The curvature of the energy in N for the Bose–Hubbard model on an open chain of three sites

The bonds ⟨ij⟩ are 1–2, 2–3. N bosons have H = −Σ t(bᵢ†bⱼ + bⱼ†bᵢ) + Σ U nᵢ(nᵢ − 1)/2. With E(N) the lowest eigenvalue, is G = E(N + 1) + E(N − 1) − 2E(N) positive?
  (a) N = 2; t = 3; U = 4
  (b) N = 2; t = 1; U = 4

Bounds are rounded outwards (lower ones down, upper ones up). Percentages come from the rounded numbers as printed.

(a) Take N = 1. Use the symmetric wavefunction ψ of the N positions, labelled by the sites' occupations. A hop from a site with n bosons then carries a factor n. No off-diagonal element is positive, so by Perron–Frobenius some ground state is nonnegative and has every symmetry. Up to the site permutation (1 3), the amplitudes (with their weights) are ψ₁ on 100 (2), ψ₂ on 010 (1). The weight w counts the configurations that share an amplitude, times N!/Π nᵢ!. H is symmetric for the squared norm Σ wψ², and ⟨H⟩ = Σ wψ(Hψ)/Σ wψ². On the amplitudes, H acts as
  (Hψ)₁ = −3ψ₂
  (Hψ)₂ = −6ψ₁
For any positive ψ, the lowest level is a weighted average of the entry-by-entry ratios Hψ/ψ, as the overlap of ψ with that nonnegative ground state shows. So the least ratio is a lower bound (Barta), while ⟨H⟩ is an upper bound. ψ = (12, 17) gives Hψ = (−51, −72), with ratios of about −4.25, −4.24. The least gives E(1) ≥ −17/4 = −4.25, and ⟨H⟩ = (−1224 − 1224)/(288 + 289) = −2448/577 ≤ −4.2426.

Take N = 2. The amplitudes (with their weights) are ψ₁ on 200 (2), ψ₂ on 110 (4), ψ₃ on 101 (2), ψ₄ on 020 (1). Now
  (Hψ)₁ = 4ψ₁ − 6ψ₂
  (Hψ)₂ = −3ψ₁ − 3ψ₃ − 3ψ₄
  (Hψ)₃ = −6ψ₂
  (Hψ)₄ = −12ψ₂ + 4ψ₄
ψ = (16, 30, 25, 32) gives Hψ = (−116, −219, −180, −232), with ratios −7.25, −7.3, −7.2, −7.25. The least gives E(2) ≥ −73/10 = −7.3, and ⟨H⟩ = (−3712 − 26280 − 9000 − 7424)/(512 + 3600 + 1250 + 1024) ≤ −7.2683.

Take N = 3. The amplitudes (with their weights) are ψ₁ on 300 (2), ψ₂ on 210 (6), ψ₃ on 201 (6), ψ₄ on 120 (6), ψ₅ on 111 (6), ψ₆ on 030 (1). Now
  (Hψ)₁ = 12ψ₁ − 9ψ₂
  (Hψ)₂ = −3ψ₁ + 4ψ₂ − 3ψ₃ − 6ψ₄
  (Hψ)₃ = −3ψ₂ + 4ψ₃ − 6ψ₅
  (Hψ)₄ = −6ψ₂ + 4ψ₄ − 6ψ₅ − 3ψ₆
  (Hψ)₅ = −6ψ₃ − 6ψ₄
  (Hψ)₆ = −18ψ₄ + 12ψ₆
ψ = (11, 25, 24, 37, 40, 32) gives Hψ = (−93, −227, −219, −338, −366, −282), with ratios of about −8.45, −9.08, −9.125, −9.14, −9.15, −8.81. The least gives E(3) ≥ −9.15, and ⟨H⟩ = (−2046 − 34050 − 31536 − 75036 − 87840 − 9024)/(242 + 3750 + 3456 + 8214 + 9600 + 1024) ≤ −9.1125.

Hence G ≥ −9.15 − 4.25 − 2·(−7.2683) = 1.1366 and G ≤ −9.1125 − 4.2426 − 2·(−7.3) = 1.2449, a range of 9.2% of the uncertified numerical value 1.181. So G > 0, and at any chemical potential μ strictly between −3.0183 and −1.8817, E − μN is lower at N = 2 than at 1 or 3.

(b) Take N = 1. Up to the site permutation (1 3), the amplitudes (with their weights) are ψ₁ on 100 (2), ψ₂ on 010 (1). Now
  (Hψ)₁ = −ψ₂
  (Hψ)₂ = −2ψ₁
ψ = (12, 17) gives Hψ = (−17, −24), with ratios of about −1.42, −1.41. The least gives E(1) ≥ −17/12 ≥ −1.4167, and ⟨H⟩ = (−408 − 408)/(288 + 289) = −816/577 ≤ −1.4142.

Take N = 2. The amplitudes (with their weights) are ψ₁ on 200 (2), ψ₂ on 110 (4), ψ₃ on 101 (2), ψ₄ on 020 (1). Now
  (Hψ)₁ = 4ψ₁ − 2ψ₂
  (Hψ)₂ = −ψ₁ − ψ₃ − ψ₄
  (Hψ)₃ = −2ψ₂
  (Hψ)₄ = −4ψ₂ + 4ψ₄
ψ = (1, 3, 3, 2) gives Hψ = (−2, −6, −6, −4), and the ratios are all equal, so E(2) = −2.

Take N = 3. The amplitudes (with their weights) are ψ₁ on 300 (2), ψ₂ on 210 (6), ψ₃ on 201 (6), ψ₄ on 120 (6), ψ₅ on 111 (6), ψ₆ on 030 (1). Now
  (Hψ)₁ = 12ψ₁ − 3ψ₂
  (Hψ)₂ = −ψ₁ + 4ψ₂ − ψ₃ − 2ψ₄
  (Hψ)₃ = −ψ₂ + 4ψ₃ − 2ψ₅
  (Hψ)₄ = −2ψ₂ + 4ψ₄ − 2ψ₅ − ψ₆
  (Hψ)₅ = −2ψ₃ − 2ψ₄
  (Hψ)₆ = −6ψ₄ + 12ψ₆
ψ = (3, 10, 16, 19, 40, 9) gives Hψ = (6, −17, −26, −33, −70, −6), with ratios of about 2, −1.7, −1.625, −1.74, −1.75, −0.67. The least gives E(3) ≥ −7/4 = −1.75, and ⟨H⟩ = (36 − 1020 − 2496 − 3762 − 16800 − 54)/(18 + 600 + 1536 + 2166 + 9600 + 81) = −8032/4667 ≤ −1.7210.

Hence G ≥ −1.75 − 1.4167 − 2·(−2) = 0.8333 and G ≤ −1.721 − 1.4142 − 2·(−2) = 0.8648, a range of 3.7% of the numerical value 0.863. So G > 0, and at any chemical potential μ strictly between −0.5833 and 0.25, E − μN is lower at N = 2 than at 1 or 3.